Bounds on the spread of a π₂ hole in 1,5-naphthyridine

1,5-Naphthyridine, C₈H₆N₂, has the SMILES c1cnc2cccnc2c1, whose order numbers its heavy atoms. It is held planar, with these (y, z) in Å and their images under (y, z) → (−y, −z): C1 (−0.71, −2.37), C2 (0.70, −2.32), N3 (1.41, −1.21), C4 (0.71, −0.03), C5 (1.42, 1.20). Hydrogens lie on the outer bisectors, with C–H = 1.09 Å. Ĥ is the Coulomb Hamiltonian of 8 of its 10 valence π electrons (60 electrons in all are frozen) in 8 orbitals: π₂² π₃² π₄² π₅² of Hartree–Fock (RHF) in 6-31G, and the lowest 4 of the 5 virtual π combinations closest to the STO-3G space. Its rounded integrals define a finite-basis problem, not the continuum one. Energies are in eV, with totals counted from E(RHF) = −415.163 Eh. The Fock levels are π₂ −13.58, π₃ −11.69 (20% each on C10 and C5), π₄ −9.36 (19% each on C4 and C9), π₅ −9.24 (18% each on C10 and C5), π₆ 3.58 (18% each on C10 and C5), π₇ 5.09 (21% each on C4 and C9), π₈ 6.68 (16% each on N3 and N8) and π₉ 9.51 (19% each on C1 and C6). Percentages are uncertified weights of orbitals on atoms and, below, of vectors in excitations i → a of the RHF determinant (only the largest are listed).

ψ is the lowest of 900 ¹Ag states (in C₂h). An electron is suddenly removed from π₂. Bound the probability F(t) that the ion is left less than t above ψ, from k Lanczos steps on the normalized hole state. Their diagonal and off-diagonal elements a_k and b_k are fixed by its first 2k energy moments (ψ comes from an untimed, verified diagonalization). Bounds are rounded outwards. Widths are taken from the printed bounds; other table entries, intermediate steps and diagnostics use unrounded values.

The π₂ spin orbital has occupation 0.9819, and its hole spreads over 1176 ²Bg states with mean a₁ = 13.943, against Koopmans' 13.58. The variance, b₁² = 2.776², is 16% π₄ π₅ → π₇, 12% π₃ π₅ → π₈ and 12% π₄² → π₆. By Cantelli, F(10) ≤ 2.776²/(2.776² + 3.943²) ≈ 0.332 and F(22) ≥ 8.057²/(2.776² + 8.057²) ≈ 0.893.

With a₂ = 21.397 and b₂ = 5.528, the orthonormal polynomials at t = 16 are p₁ = 2.057/2.776 = 0.7410 and p₂ = (−5.397×0.7410 − 2.776)/5.528 = −1.2256. So a line at 16 can hold at most 1/(1 + 0.7410² + 1.2256²) ≈ 0.328. It does so when the Lanczos matrix is extended to 3×3 with the diagonal element 16 − 5.528×0.7410/(−1.2256) ≈ 19.3, which gives the rounded weights 0.6424 at 12.3, 0.3277 at 16 and 0.0299 at 26.4. By the Chebyshev–Markov–Stieltjes inequalities, its weight below t, without and with that line, encloses the true one: F(16) is in [0.642, 0.971]. No gap is needed.

The chain goes on with (a, b) = (30.4, 8.8), (34.0, 13.4), …, and 32 steps take 17 ms. The table bounds F(t), and its last row the most that any cell of a fine partition of the energy axis can hold:
t | k = 1 | k = 2 | k = 4 | k = 8 | k = 16 | k = 32
10 | [0, 0.332] | [0, 0.113] | [0, 0.013] | [0, 0.002] | [0, 0.001] | [0, 0.001]
12 | [0, 0.672] | [0, 0.510] | [0, 0.229] | [0, 0.079] | [0.002, 0.039] | [0.011, 0.013]
13 | [0, 0.897] | [0, 0.897] | [0.053, 0.860] | [0.278, 0.823] | [0.566, 0.799] | [0.781, 0.783]
14 | [0, 1] | [0.171, 0.953] | [0.589, 0.877] | [0.693, 0.847] | [0.768, 0.814] | [0.781, 0.783]
15 | [0.126, 1] | [0.470, 0.963] | [0.724, 0.892] | [0.753, 0.871] | [0.785, 0.844] | [0.834, 0.836]
16 | [0.354, 1] | [0.642, 0.971] | [0.770, 0.913] | [0.782, 0.897] | [0.808, 0.865] | [0.835, 0.837]
18 | [0.681, 1] | [0.788, 0.985] | [0.810, 0.969] | [0.828, 0.953] | [0.843, 0.938] | [0.900, 0.920]
22 | [0.893, 1] | [0.894, 1] | [0.929, 0.998] | [0.941, 0.996] | [0.954, 0.992] | [0.970, 0.985]
any one line | ≤ 1 | ≤ 0.93 | ≤ 0.85 | ≤ 0.80 | ≤ 0.78 | ≤ 0.78

Diagonalization (uncertified) finds the main lines 0.77 at 12.72 (71% π₂ hole), 0.053 at 14.77 (57% π₅² → π₆), 0.076 at 17.57 (33% π₄ π₅ → π₇) and 0.018 at 19.34 (19% π₃² → π₆). By k = 32, at least 22% of the π₂ hole is provably outside its strongest line.

For each hole, the same bounds on F at a window's two ends bound the weight in it:
hole | occupation | a₁ | b₁ | k | heaviest Ritz line | window | weight in it
π₂ | 0.982 | 13.94 | 2.78 | 32 | 0.770 at 12.72 | 11 to 15 | [0.834, 0.836]
π₃ | 0.976 | 12.15 | 2.48 | 32 | 0.896 at 11.45 | 9 to 13 | [0.911, 0.913]
π₄ | 0.968 | 9.97 | 2.41 | 32 | 0.855 at 9.53 | 8 to 12 | [0.962, 0.963]
π₅ | 0.956 | 10.01 | 2.88 | 32 | 0.840 at 9.35 | 7 to 11 | [0.949, 0.950]